A moment bootstrap for the spinless t–V model on a two-dimensional net with 16-rings and four sites per cell at n = 1/2

Spinless fermions move on an infinite two-dimensional lattice with sites A, B, C and D in each cell. Each cell's bonds, with the far end's cell offset in brackets, are of three types:
  α: A–C, B–D
  β: A–D
  γ: C–C(1,0), B–B(1,1)
Coordination numbers are 2 for A and D, and 3 for B and C.

  H = Σ_bonds [−t T_ij + V q_i q_j],

with T_ij = c†_i c_j + h.c. and q_i = n_i − ½. Here t = 1 and V = 4. There are n = 1/2 fermions per site, or 2 per cell, and e is the ground-state energy per site. Which families of operators raise the lower bound on e most?

Bounds on e are rounded outwards (lower ones down, upper ones up), and a tiny safety margin can shift even round values. Gaps and percentages come from the rounded bounds.

For any operators O_a, the matrix ⟨O_a† O_b⟩ is positive semidefinite. The expectation values (moments) of a ground state averaged over the symmetries of H, particle–hole included, obey this. So the least energy of all symmetric moments that do, and that have the given density, is a lower bound, which a sum of squares certifies. Sites are named by position, so B10 is site B of cell (1,0). The equations of motion
  [c(A00), H] = −[c(C00) + c(D00)] + 4 [q(C00) + q(D00)] c(A00),
  [c(B11), H] = −[c(B00) + c(D11) + c(B22)] + 4 [q(B00) + q(D11) + q(B22)] c(B11)
suggest which O to try.

Positive density matrices on single bonds, kept throughout, give e ≥ −2.5001. At that optimum the amplitudes g = ⟨c†_i c_j⟩ around site B have Σg² = 3 × 0.500² ≈ 0.750, above Pauli's limit ⟨n⟩(1 − ⟨n⟩) = 0.500 × 0.500 ≈ 0.250. Operators are taken from windows: those of radius 0 to 4, counted in bonds, around the sites A00 B00 C00 D00 A10 B10 C10 D10 hold 8, 14, 26, 44 and 68 sites. Taking as O every c_i and c†_i in the largest window gives −1.9531. With windows of radius 0, 1, 2, 3 and 4 this bound is −2.0968, −1.9805, −1.9657, −1.9561 and −1.9531.

Upper bounds come from trial states. Uncorrelated sites, filled at random, have energy 0. A Hartree–Fock state in a doubled cell (densities that differ by up to 0.89 on equivalent sites) gives e ≤ −1.4449. Separate strips holding 14/15 of the bonds, in matrix-product states of bond dimension 50, give e ≤ −1.3726. A gap is the distance from a lower bound to −1.4449, relative to the energy 1.4449 gained over the uncorrelated sites.

Each round now tries every remaining family and keeps the best. One-site operators fill the window of radius 4, and the others that of radius 3, which has 43 bonds. Here a pair i, j is a bond; a triple i, j, k is any three connected sites; l is two bonds from i. Adjoints are included. The 7-site ρ is the density matrix of the sites A00 B00 C00 D00 A10 C10 D10. A ground state also has ⟨[H, O]⟩ = 0, which is tried for number-conserving O of low degree whose equation needs no new moments. Trials above a size limit were skipped. Each entry is the rise of the rounded lower bound, in percent of the distance 0.5082 from −1.9531 to the upper bound, and 0 stands for anything under 0.05.
family | new moments at first | round 1 | round 2 | round 3 | round 4
{n_i, c†_i c_j} | 334 | 86.8 | 2.6 | 2.0 | kept
c_i c_j | 95 | 0 | 0 | 0 | 0
q_i c_j | 375 | 89.3 | kept | kept | kept
c†_i c_j c_k | 1144 | 0 | not tried | not tried | not tried
q_i q_j c_k | 1184 | 80.8 | not tried | not tried | not tried
c_i c_j c_k | 105 | 0 | 2.3 | 0 | 0
c†_i c_l | 351 | 0 | 0 | 0 | not tried
q_i c_l | 639 | 0 | not tried | not tried | not tried
7-site ρ | 767 | 64.5 | 3.3 | kept | kept
⟨[H, O]⟩ = 0 | 0 | no equations | 0 | 0.4 | 0.5
Once q_i c_j is in, the gain from c_i c_j c_k grows from 0% to 2.3%. Most of what {n_i, c†_i c_j} offered in round 1 is also supplied by q_i c_j. Most of what 7-site ρ offered in round 1 is also supplied by q_i c_j.

In the ladder each row adds to those above it. The last columns are some uncertified means at one optimum. Sums and limits use their unrounded values.
added | moments | largest matrix | seconds for this solve alone | lower bound | gap | T_ij on α | q_i q_j on α | T_ij on β | T_ij on γ | q_i q_j on γ | Σg² | Pauli's limit
bonds only | 6 | 2 | <0.1 | −2.5001 | 73% | 1.000 | −0.250 | 1.000 | 1.000 | −0.250 | 0.750 | 0.250
c_i | 84 | 68 | <0.1 | −1.9531 | 35% | 0.528 | −0.250 | 0.731 | 0.513 | −0.250 | 0.201 | 0.250
q_i c_j | 459 | 154 | 0.5 | −1.4995 | 3.8% | 0.373 | −0.208 | 0.487 | 0.296 | −0.205 | 0.079 | 0.250
7-site ρ | 1193 | 154 | 2 | −1.4826 | 2.6% | 0.342 | −0.203 | 0.491 | 0.292 | −0.210 | 0.072 | 0.250
{n_i, c†_i c_j} | 1497 | 155 | 2 | −1.4722 | 1.9% | 0.333 | −0.205 | 0.473 | 0.288 | −0.206 | 0.069 | 0.250
⟨[H, O]⟩ = 0 | 1497 | 155 | 2 | −1.4697 | 1.7% | 0.334 | −0.200 | 0.502 | 0.286 | −0.206 | 0.069 | 0.250

From the bound −1.4697 after round 4, leaving out c_i costs 0.0166; q_i c_j costs 0.0154; 7-site ρ costs 0.0152; {n_i, c†_i c_j} costs 0.0110; ⟨[H, O]⟩ = 0 costs 0.0025.

The gap 0.0248 of the best bound splits among the terms of H by the difference of their uncertified means:
term | coefficient per site | mean in the bound | in the best trial state | part of the gap
T_ij on α bonds | −0.5 | 0.3342 | 0.2912 | 0.022
q_i q_j on α bonds | 2 | −0.2001 | −0.2124 | −0.025
T_ij on β bonds | −0.25 | 0.5015 | 0.4215 | 0.020
q_i q_j on β bonds | 1 | −0.2217 | −0.2271 | −0.005
T_ij on γ bonds | −0.5 | 0.2863 | 0.2305 | 0.028
q_i q_j on γ bonds | 2 | −0.2061 | −0.2134 | −0.015

Result: −1.4697 ≤ e ≤ −1.4449, a gap of 1.7%.